Weighted cluster bounds for the ionic t–V model on the square lattice of staggered dimers at n = 1/6

Spinless fermions move on an infinite two-dimensional lattice with sites A and B in each cell. Each cell's bonds, with the far end's cell offset in brackets, are of three types:
  α (dimers): A–B, with t = 1, V = 1
  β (between dimers): B–A(1,0), B–A(0,1), with t = 0.7, V = 0.7
  γ (between dimers): B–A(1,1), with t = 0.7, V = 0.7
Each site has four bonds.

  H = Σ_bonds [−t T_ij + V n_i n_j] + Σ_sites ε n_i,

with T_ij = c†_i c_j + h.c. and n_i = c†_i c_i. Here ε = −1 on A; ε = 1 on B. There are n = 1/6 fermions per site, or 1/3 per cell, and e is the ground-state energy per site. How well do clusters of 2 to 14 sites bound e from below?

Bounds are rounded outwards (lower ones down, upper ones up), and levels are rounded down unless marked “about”; a tiny safety margin can shift even round values. Unless stated otherwise, gaps and percentages come from the printed numbers.

Single bonds. Sharing each site's terms equally among its bonds writes H − μ Σ n_i, with μ = −3, as a sum of two-site operators h.
  α, 1 per cell (1 = A, 2 = B): h = −T_12 + n_1 n_2 + 0.5 n_1 + n_2. With N = 0 to 2 fermions the lowest levels are 0, 0.75 − 0.25√17 ≥ −0.2808 and 2.5.
  β, 2 per cell (1 = B, 2 = A): h = −0.7 T_12 + 0.7 n_1 n_2 + n_1 + 0.5 n_2. The levels are 0, 0.75 − 0.05√221 ≥ 0.0066 and 2.2.
  γ, 1 per cell (1 = B, 2 = A): the same h as β.
A cell has ⟨Σ n_i⟩ = 1/3, so e ≥ [−0.2808 + 2 × (0) + 0 − 3 × 1/3]/2 = −0.6404.

Upper bounds come from trial states. Uncorrelated sites, filled at random so as to minimize just the on-site terms, have energy −1/6. A Hartree–Fock state with about equal densities on equivalent sites gives e ≤ −0.4145. Separate strips holding 7/8 of the bonds, in matrix-product states of bond dimension 50, give e ≤ −0.3954. A gap is the distance from a lower bound to −0.4145, relative to the energy −1/6 + 0.4145 ≈ 0.2478 gained over the uncorrelated sites.

Anderson's clusters. Averaging a ground state over the lattice's symmetries keeps its energy and gives equivalent terms equal means. So if a cluster operator h has the same total coefficient, for each type of term, as one cell of H − μ Σ n_i, then 2e − (1/3)μ = ⟨h⟩, which is at least the lowest level λ of h over all sectors of particle number. Each bound has its own best μ, and a cluster's means refer to a mixture of the lowest states of h with the right density. Several clusters (I, II, …) may share h, and then their λ add. In equal sharing, each of them counts once for every symmetric copy that it has per cell. The table gives the lower bound on e when each total is shared equally, and when the shares are optimized. Sites are named by position, so B10 is site B of cell (1,0).
row | sites | shape | bonds | largest sector | equal weights | optimized | gap | seconds
(a) | A00 B00 A01; A00 B00 A11 | path; path | 1α 1β; 1α 1γ | 3 | −0.5731 | −0.5429 | 52% | <0.1
(b) | B00 A01 B01 A11 | 4-ring | 1α 2β 1γ | 6 | −0.5480 | −0.5429 | 52% | <0.1
(c) | A00 B00 A01 A11 | star | 1α 1β 1γ | 6 | −0.5615 | −0.5429 | 52% | <0.1
(d) | A00 B00 A01 B01 A11 | 4-ring, one dangling site | 2α 2β 1γ | 10 | −0.5812 | −0.5429 | 52% | <0.1
(e) | A00 B00 A01 A10 A11 | star | 1α 2β 1γ | 10 | −0.5498 | −0.5429 | 52% | <0.1
(f) | B00 A01 B01 A10 B10 A11 | two 4-rings | 2α 4β 1γ | 20 | −0.5771 | −0.5429 | 52% | <0.1
(g) | A00 B00 A01 B01 A10 A11 | 4-ring, two dangling sites | 2α 3β 1γ | 20 | −0.5756 | −0.5245 | 44% | <0.1
(h) | A00 B00 A01 B01 A10 B10 A11 | two 4-rings, one dangling site | 3α 4β 1γ | 35 | −0.5709 | −0.4984 | 34% | 0.1
(i) | B00 A01 B01 A02 B02 A11 B11 A12 | three 4-rings | 3α 5β 2γ | 70 | −0.5118 | −0.4845 | 28% | 0.1
(j) | A00 B00 A01 B01 A10 B10 A11 B11 | two 4-rings, two dangling sites | 4α 4β 1γ | 70 | −0.5886 | −0.4818 | 27% | 0.1
(k) | B00 A01 B01 A10 B10 A11 B11 A12 A21 | four 4-rings | 3α 6β 3γ | 126 | −0.4841 | −0.4720 | 23% | 0.2
(l) | A00 B00 A01 B01 A10 B10 A11 B11 A12 | three 4-rings, one dangling site | 4α 5β 2γ | 126 | −0.5173 | −0.4755 | 25% | 0.2
(m) | A00 B00 A01 B01 A10 B10 A11 B11 A12 A21 | four 4-rings, one dangling site | 4α 6β 3γ | 252 | −0.4740 | −0.4622 | 19% | 0.3
(n) | A00 B00 A01 B01 A02 A10 B10 A11 B11 A12 | three 4-rings, two dangling sites | 4α 6β 2γ | 252 | −0.5184 | −0.4700 | 22% | 0.5
(o) | B00 A01 B01 A10 B10 A11 B11 A12 B12 A21 B21 A22 | six 4-rings | 5α 8β 4γ | 924 | −0.4803 | −0.4593 | 18% | 0.9
(p) | A00 B00 A01 B01 A02 A10 B10 A11 B11 A12 A20 A21 | four 4-rings, three dangling sites | 4α 8β 3γ | 924 | −0.4779 | −0.4551 | 16% | 1
(q) | B00 A01 B01 A02 B02 A10 B10 A11 B11 A12 B12 A21 B21 A22 | seven 4-rings | 6α 10β 4γ | 3432 | −0.4761 | −0.4520 | 15% | 11
(r) | A00 B00 A01 B01 A02 B02 A10 B10 A11 B11 A12 B12 A21 A22 | six 4-rings, one dangling site | 6α 9β 4γ | 3432 | −0.4802 | −0.4506 | 15% | 11
With equal weights (d), (e), (f), (g), (h), (j), (l), (n), (o), (p), (q) and (r) each lose to some smaller cluster. Optimized, (k) with 9 sites beats every equal-weight row. At equal size, optimized (g) beats (f), (j) beats (i), (p) beats (o) and (r) beats (q) despite having fewer bonds.

Number the sites as listed, from 1. Row (a) has bonds α 12, β 23 in I and α 12, γ 23 in II. Its optimized weights, at μ = −3.26, round to
  h on I = −0.64 T_12 − 1.4 T_23 + 0.67 n_1 n_2 + 1.4 n_2 n_3 + 0.47 n_1 + 1.02 n_3 + 2.8 n_2.
  h on II = −0.36 T_12 − 0.7 T_23 + 0.33 n_1 n_2 + 0.7 n_2 n_3 + 0.26 n_1 + 0.51 n_3 + 1.46 n_2.
With 0, 1, 2, … fermions the lowest levels are about 0.000, 0.001, 0.78, 6.36 on I; 0.000, 0.0002, 0.41, 3.26 on II. The proved minima give e ≥ [−0.0001 − 0.0001 − 3.26 × 1/3]/2 ≥ −0.5435. A separate certificate, not shown, has less rounded coefficients, and its own minima over all particle numbers give −0.5429.

Row (f) has bonds α 23 45, β 12 14 36 56, γ 16. Its optimized weights, at μ = −2.19, round to
  h = −(T_23 + T_45)/2 − 0.62(T_12 + T_14)/2 − 0.78(T_36 + T_56)/2 − 0.7 T_16 + (n_2 n_3 + n_4 n_5)/2 + 0.75(n_1 n_2 + n_1 n_4)/2 + 0.65(n_3 n_6 + n_5 n_6)/2 + 0.7 n_1 n_6 + 0.47(n_2 + n_4)/2 + 0.72 n_6 + 1.46 n_1 + 1.73(n_3 + n_5)/2.
The levels are about 0.00, −0.356, −0.352, 0.28, 2.12, 4.03, 7.48. The proved minimum gives e ≥ [−0.3558 − 2.19 × 1/3]/2 = −0.5429.

Row (g) has bonds α 12 34, β 23 25 46, γ 26. Its optimized weights, at μ = −1.72, round to
  h = −0.64 T_12 − 0.36 T_34 − 0.6 T_23 − 0.57 T_25 − 0.23 T_46 − 0.7 T_26 + 0.74 n_1 n_2 + 0.26 n_3 n_4 + 0.64 n_2 n_3 + 0.56 n_2 n_5 + 0.2 n_4 n_6 + 0.7 n_2 n_6 + 0.07 n_1 + 0.33 n_3 + 0.03 n_5 + 0.29 n_6 + 2.43 n_2 + 0.29 n_4.
The levels are about 0.00, −0.476, −0.472, −0.36, 0.07, 1.11, 6.54. The proved minimum gives e ≥ [−0.4759 − 1.72 × 1/3]/2 ≥ −0.5247. A separate certificate with less rounded coefficients gives −0.5245.

Row (k) has bonds α 23 45 67, β 12 14 36 56 78 79, γ 16 38 59. In its certificate, at μ = −1.93, h is the sum over rows of the coefficient times the average of the operators.
operators | equal share | mean at equal shares (uncertified) | optimized coefficient, rounded
T_ij on α bonds, total −1:
  T_23, T_45 | 2/3 | 0.37 | −0.65
  T_67 | 1/3 | 0.34 | −0.35
T_ij on β bonds, total −1.4:
  T_12, T_14 | 1/3 | 0.16 | −0.54
  T_36, T_56 | 1/3 | 0.33 | −0.32
  T_78, T_79 | 1/3 | 0.17 | −0.54
T_ij on γ bonds, total −0.7:
  T_16 | 1/3 | 0.29 | −0.23
  T_38, T_59 | 2/3 | 0.29 | −0.47
n_i n_j on α bonds, total 1:
  n_2 n_3, n_4 n_5 | 2/3 | 0.0007 | 0.34
  n_6 n_7 | 1/3 | 0.00 | 0.66
n_i n_j on β bonds, total 1.4:
  n_1 n_2, n_1 n_4 | 1/3 | 0.01 | 0.33
  n_3 n_6, n_5 n_6 | 1/3 | 0.01 | 0.7
  n_7 n_8, n_7 n_9 | 1/3 | 0.005 | 0.37
n_i n_j on γ bonds, total 0.7:
  n_1 n_6 | 1/3 | 0.00 | 0.57
  n_3 n_8, n_5 n_9 | 2/3 | 0.00006 | 0.13
n_i on A, total 0.93:
  n_2, n_4 | 2/5 | 0.25 | 0.41
  n_6 | 1/5 | 0.32 | 0.23
  n_8, n_9 | 2/5 | 0.15 | 0.29
n_i on B, total 2.93:
  n_1 | 1/4 | 0.07 | 0.62
  n_3, n_5 | 1/2 | 0.14 | 1.5
  n_7 | 1/4 | 0.09 | 0.81
The levels are about 0.00, −0.300, −0.302, −0.286, −0.07, 0.28, 1.59, 2.97, 4.47, 6.96. The proved minimum gives e ≥ [−0.3019 − 1.93 × 1/3]/2 ≥ −0.4727. A separate certificate with less rounded coefficients gives −0.4720. Equal weights let ⟨T_36⟩ exceed ⟨T_12⟩ by 0.17, and the optimum brings both to about 0.24.

Reweighting (k) gains 0.0121, or 17% of its gap at equal weights. By the unrounded bounds of separate runs, reweighting only n_i gives 94% of that gain, only T_ij gives 79% and only n_i n_j gives 17%. Reweighting all but n_i gives 86%, all but T_ij gives 95% and all but n_i n_j gives 98%.

The gap 0.0575 of (k) splits among the terms of H by the difference of their uncertified means:
term | coefficient per site | mean in the bound | in the best trial state | part of the gap
T_ij on α bonds | −0.5 | 0.2976 | 0.2508 | 0.0234
T_ij on β bonds | −0.7 | 0.2405 | 0.2215 | 0.0133
T_ij on γ bonds | −0.35 | 0.2886 | 0.2213 | 0.0236
n_i n_j on α bonds | 0.5 | 0.0009 | 0.0070 | 0.0031
n_i n_j on β bonds | 0.7 | 0.0068 | 0.0105 | 0.0026
n_i n_j on γ bonds | 0.35 | 0.0018 | 0.0105 | 0.0030
n_i on A | −0.5 | 0.2263 | 0.2378 | −0.0058
n_i on B | 0.5 | 0.1070 | 0.0956 | −0.0057

Result: −0.4506 ≤ e ≤ −0.4145, a gap of 15%. The lower bound comes from row (r), by a separate certificate that is not shown.